Necessary and sufficient conditions for the tail 1/r⁴ with interior 2/r − 1 to bind

In the continuum in three dimensions, H = −∇² − g v(r) (ħ = 1, mass ½), with v(r) = 2/r − 1 for r < 1 and v(r) = 1/r⁴ beyond. For angular momenta ℓ = 0, 1, 3, 4, 5, 7 and 10, bound the coupling at which the first bound state appears.

Bounds and their coefficients are rounded outwards (lower bounds down, sufficient couplings up). The table of lower bounds and the errors come from the printed numbers.

With t = ln r and λ = ℓ + ½, a sector binds exactly when some w(t), which stands for √r times the radial function, has ∫(w′² + λ²w²) dt < g∫q w² dt, where q = r²v. Hölder's inequality and the sharp Sobolev inequality on the line then require g^p I(p) ≥ C(2λ)^(2p−1), with I(p) = ∫q^p dt and C = p^p Γ(p)²/((p − 1)^(p−1) Γ(2p)) (Glaser–Martin–Grosse–Thirring). p = 1 is Bargmann's condition.

I(1) = ∫₀¹ [2 − r] dr + ∫₁^∞ dr/r³ = 2 − 1/2 + 1/2 = 2, so g ≥ λ
I(5/4) ≈ 1.67402, so g ≥ 1.7074λ^(6/5)
I(3/2) ≈ 1.45206, so g ≥ 1.9915λ^(4/3)
I(2) = ∫₀¹ [4r − 4r² + r³] dr + ∫₁^∞ dr/r⁵ = 2 − 4/3 + 1/4 + 1/4 = 7/6 ≈ 1.16667, so g ≥ 2.1380λ^(3/2)
I(3) = ∫₀¹ [8r² − 12r³ + 6r⁴ − r⁵] dr + ∫₁^∞ dr/r⁷ = 8/3 − 3 + 6/5 − 1/6 + 1/6 = 13/15 ≈ 0.866667, so g ≥ 2.0253λ^(5/3)
I(4) = ∫₀¹ [16r³ − 32r⁴ + 24r⁵ − 8r⁶ + r⁷] dr + ∫₁^∞ dr/r⁹ = 4 − 32/5 + 4 − 8/7 + 1/8 + 1/8 = 99/140 ≈ 0.707143, so g ≥ 1.8711λ^(7/4)
I(6) = ∫₀¹ [64r⁵ − 192r⁶ + 240r⁷ − 160r⁸ + 60r⁹ − 12r¹⁰ + r¹¹] dr + ∫₁^∞ dr/r¹³ = 32/3 − 192/7 + 30 − 160/9 + 6 − 12/11 + 1/12 + 1/12 = 743/1386 ≈ 0.536075, so g ≥ 1.6553λ^(11/6)
p → ∞ is Hardy's bound. q peaks at r = 1, and q ≤ 1 gives g ≥ λ².

The resulting lower bounds on g are:
ℓ | p = 1 | 5/4 | 3/2 | 2 | 3 | 4 | 6 | ∞
0 | 0.500 | 0.743 | 0.7903 | 0.755 | 0.637 | 0.556 | 0.464 | 0.250
1 | 1.50 | 2.77 | 3.41 | 3.92 | 3.980 | 3.80 | 3.48 | 2.25
3 | 3.50 | 7.67 | 10.5 | 13.9 | 16.34 | 16.75 | 16.45 | 12.2
4 | 4.50 | 10.3 | 14.7 | 20.4 | 24.8 | 26.01 | 26.08 | 20.2
5 | 5.50 | 13.2 | 19.3 | 27.5 | 34.7 | 36.9 | 37.68 | 30.2
7 | 7.50 | 19.1 | 29.2 | 43.9 | 58.2 | 63.5 | 66.55 | 56.2
10 | 10.5 | 28.6 | 45.7 | 72.7 | 101 | 114 | 123.3 | 110

As v never rises, the s wave also needs √g ∫√v dr ≥ π/2 (Calogero–Cohn), and ∫√v dr ≈ 3.57080 gives g ≥ 0.193.

Any trial w gives a sufficient coupling, the left side's integral over the right's. Calogero's has a kink at r = R, and the Sobolev optimizers are smooth.
ℓ = 0: √min(r/R, R/r) with R = 0.68 gives 1/1.0594, or 0.944. √sech(ln(r/0.61)) gives (3π/8)/1.46802, or 0.8026.
ℓ = 1: min(r/R, R/r)^(3/2) with R = 0.78 gives 3/0.53483, or 5.61. sech²(3 ln(r/0.67)/4) gives (24/5)/1.16743, or 4.112.
ℓ = 3: min(r/R, R/r)^(7/2) with R = 0.85 gives 7/0.26393, or 26.6. sech³(7 ln(r/0.75)/6) gives (64/5)/0.753756, or 16.982.
ℓ = 4: min(r/R, R/r)^(9/2) with R = 0.86 gives 9/0.20993, or 42.9. sech³(3 ln(r/0.78)/2) gives (576/35)/0.618141, or 26.63.
ℓ = 5: min(r/R, R/r)^(11/2) with R = 0.87 gives 11/0.17409, or 63.2. sech⁵(11 ln(r/0.78)/10) gives (512/21)/0.639162, or 38.15.
ℓ = 7: min(r/R, R/r)^(15/2) with R = 0.91 gives 15/0.12961, or 115.8. sech⁵(3 ln(r/0.81)/2) gives (2560/77)/0.492435, or 67.52.
ℓ = 10: min(r/R, R/r)^(21/2) with R = 0.92 gives 21/0.093614, or 225. sech⁸(21 ln(r/0.82)/16) gives (688128/12155)/0.447240, or 126.59.

A validated node count gives the true thresholds, and relative errors are measured from the middle of its interval. The table has them for the better upper bound and for the best finite p above. Its last columns share out the latter's loss, unless that is negligible, between the two inequalities, in the true state (uncertified).
ℓ | between | upper bound's error | p | its error | Hölder's share | Sobolev's
0 | 0.80014 and 0.80015 | 0.31% | 3/2 | 1.2% | 81% | 19%
1 | 4.0702 and 4.0703 | 1.0% | 3 | 2.2% | 72% | 28%
3 | 16.9317 and 16.9318 | 0.30% | 4 | 1.1% | 77% | 23%
4 | 26.456 and 26.457 | 0.66% | 6 | 1.4% | 71% | 29%
5 | 38.025 and 38.026 | 0.33% | 6 | 0.91% | 76% | 24%
7 | 67.265 and 67.266 | 0.38% | 6 | 1.1% | 72% | 28%
10 | 126.313 and 126.314 | 0.22% | 6 | 2.4% | 65% | 35%